Bosons with density-assisted hopping on the cross-linked ladder at filling 1

Each site of the infinite cross-linked ladder (two legs, with both diagonals in every square) holds any number of bosons, n = b†b. A site has 2 leg bonds, 1 rung bond and 2 diagonal bonds.
H = −Σ_leg K_ij − 2 Σ_rung K_ij − Σ_diagonal K_ij + Σ u_i, with K_ij = b_i†b_j + ¼b_i†(n_i + n_j)b_j + h.c. and u = 10n(n − 1).
Bound e, the lowest energy per site at mean density ⟨n⟩ = 1.

Bounds and percentage ranges are rounded outwards (lower ends down, upper ends up). Gaps and other percentages come from the printed numbers.

Anderson's bound writes H as a sum of overlapping cluster Hamiltonians h, each at least its lowest level. Single bonds need no chemical potential here. Each h conserves N = Σ n, so small N can be diagonalized (levels at or near the minimum are rounded down, to certified floors). For the tail of large N, h is bounded by a sum of one-site floors, since K_ij ≤ κ_i + κ_j with κ = ¾n + ½n².
A leg bond has h = −K₁₂ + (1/6)(u₁ + u₂). On |1, 1⟩, |2, 0⟩ (symmetrized) it is [0, −5/2; −5/2, 10/3]. For N = 0…3 the lowest levels are 0, −1, −1.338, −0.321. For whole n the floor is (7/6)n² − (29/12)n ≥ 2n − 25/6 on each end, so h ≥ 2N − 25/3, which is at least −0.3334 from N = 4 on.
A rung bond has 2 times the h of a leg bond.
A diagonal bond has the same h as a leg bond.
So e ≥ −1.338 + 1/2 × (−2.676) − 1.338 ≥ −4.014.

For the star of bonds around a site, let h be 0.57u − 1.96n at the centre, plus the mean of 0.14u + 0.03n − K over its 2 leg neighbours, plus 0.15u − 0.16n − K for its rung neighbour, plus the mean of 0.14u + 0.03n − K over its 2 diagonal neighbours. For N = 0…9 the lowest levels are 0, −2.717, −3.684, −4.284, −4.682, −4.896, −4.9019, −4.631, −4.092, −3.307, and none is below −2.288 from there to N = 13. For whole n the floor is 4.2n² − 9.91n ≥ n − 6.71 on the centre, 0.45n² − 1.06n ≥ n − 2.32 on each of 2 tips, n² − 2.41n ≥ n − 2.82 on one tip and 0.45n² − 1.06n ≥ n − 2.32 on each of 2 tips, so h ≥ N − 18.81, which is at least −4.81 from N = 14 on. The stars add up to H with u replaced by u − 2.06n, so e ≥ 2.06 − 4.9019 ≥ −2.842.

Trial states bound e from above. The best Gutzwiller product of one-site states that was found has probabilities P(0), P(1), … ≈ 0.181, 0.650, 0.158, 0.011, <0.001, … with |⟨b⟩| = 0.87. From its unrounded amplitudes, on-site energy 3.85 and hopping −6.147 give e ≤ −2.297. Products of clusters of 2 sites, holding all the rung bonds, give −2.368. Matrix-product states of bond dimension 2, 4, 8 and 12 give −2.521, −2.581, −2.600 and −2.600.

In the table, a cluster's bonds first have equal weights within a class, each with its share of its ends. Then each u, n and bond gets its own weight. The chemical potential is optimized for every entry. Sectors up to the listed N (lower for a row's smaller clusters) are certified one by one, on symmetric states, which hold the lowest level by Perron–Frobenius. A star's rim is the bonds among its tips. 'With all neighbours' adds every adjacent site, and all bonds among them. A 4-clique is four mutually bonded sites, and also counts as two triangles on one bond. Gaps from the reweighted bounds to −2.600 are relative to T = 6.05, the size of the hopping energy in the matrix-product state.
clusters | sites | N ≤ | states in the largest sector | e ≥ (equal) | e ≥ (reweighted) | gap | seconds
bonds | 2, 2, 2 | 24 | 13 | −4.014 | −4.014 | 23% | 0.3
triangles | 3 | 7 | 36 | −3.410 | −3.410 | 13% | 0.1
4-cliques | 4 | 8 | 45 | −3.114 | −3.114 | 8.5% | 0.05
two triangles on one bond | 4, 4, 4 | 8 | 95 | −3.126 | −3.114 | 8.5% | 0.3
stars | 6 | 15 | 5016 | −2.863 | −2.842 | 4.0% | 2
stars with their rims | 6 | 12 | 1596 | −2.867 | −2.837 | 3.9% | 0.5
triangles with all neighbours | 8 | 19 | 164450 | −2.778 | −2.736 | 2.2% | 87
bonds with all neighbours | 8, 6 | 19 | 164450 | −2.814 | −2.737 | 2.3% | 110

Once averaged over the lattice's symmetries, a state has the same ⟨n⟩, ⟨u⟩ and ⟨K⟩ throughout each class, and reweighting exploits that. The optimum of the equally weighted triangles with all neighbours has these uncertified averages:
part | averages | its best share of the class's u or K
α: 4 sites of degree 5 | ⟨n⟩ = 1.00, ⟨u⟩ = 3.36 | 0.85
β: 4 sites of degree 3 | ⟨n⟩ = 1.00, ⟨u⟩ = 3.14 | 0.15
2 rung bonds α–α | ⟨K⟩ = 2.06 | 0.95
2 diagonal bonds α–α | ⟨K⟩ = 1.96 | 0.50
4 leg bonds α–β | ⟨K⟩ = 2.00 | 0.50
2 leg bonds α–α | ⟨K⟩ = 1.96 | 0.50
4 diagonal bonds α–β | ⟨K⟩ = 2.00 | 0.50
2 rung bonds β–β | ⟨K⟩ = 2.08 | 0.05
After reweighting, ⟨u⟩ = 3.35 on sites, ⟨K⟩ = 2.08 on rung bonds, ⟨K⟩ = 2.00 on diagonal bonds and ⟨K⟩ = 2.00 on leg bonds. Leaving the weights of n, of u or of the bonds unoptimized gives −2.757, −2.777 or −2.775. With all weights free, also making equivalent sites agree on every P(n) up to n = 4 adds nothing visible. At the reweighted optimum (−2.736) the 8-site cluster has N = 8, and P(n) ≈ 0.160, 0.687, 0.146, 0.007, <0.001, … on a site of degree 5, against 0.164, 0.679, 0.149, 0.008, <0.001, … in the matrix-product state. Thus −2.736 ≤ e ≤ −2.600, and the Gutzwiller bound is too high by 5.0% to 7.3% of T.

With the hopping scaled by s, using reweighted stars with their rims:
s | e ≥ | Gutzwiller e ≤ | its largest |⟨b⟩|
1/4 | −0.099 | 0.000 | 0
1/2 | −0.520 | −0.046 | 0.44
3/4 | −1.459 | −0.909 | 0.78
5/4 | −4.456 | −3.933 | 0.92
As e is concave in s, the true hopping energy at s = 1 is at least (−4.456 + 2.6)/0.25 = −7.424 and at most (−2.6 + 1.459)/0.25 = −4.564.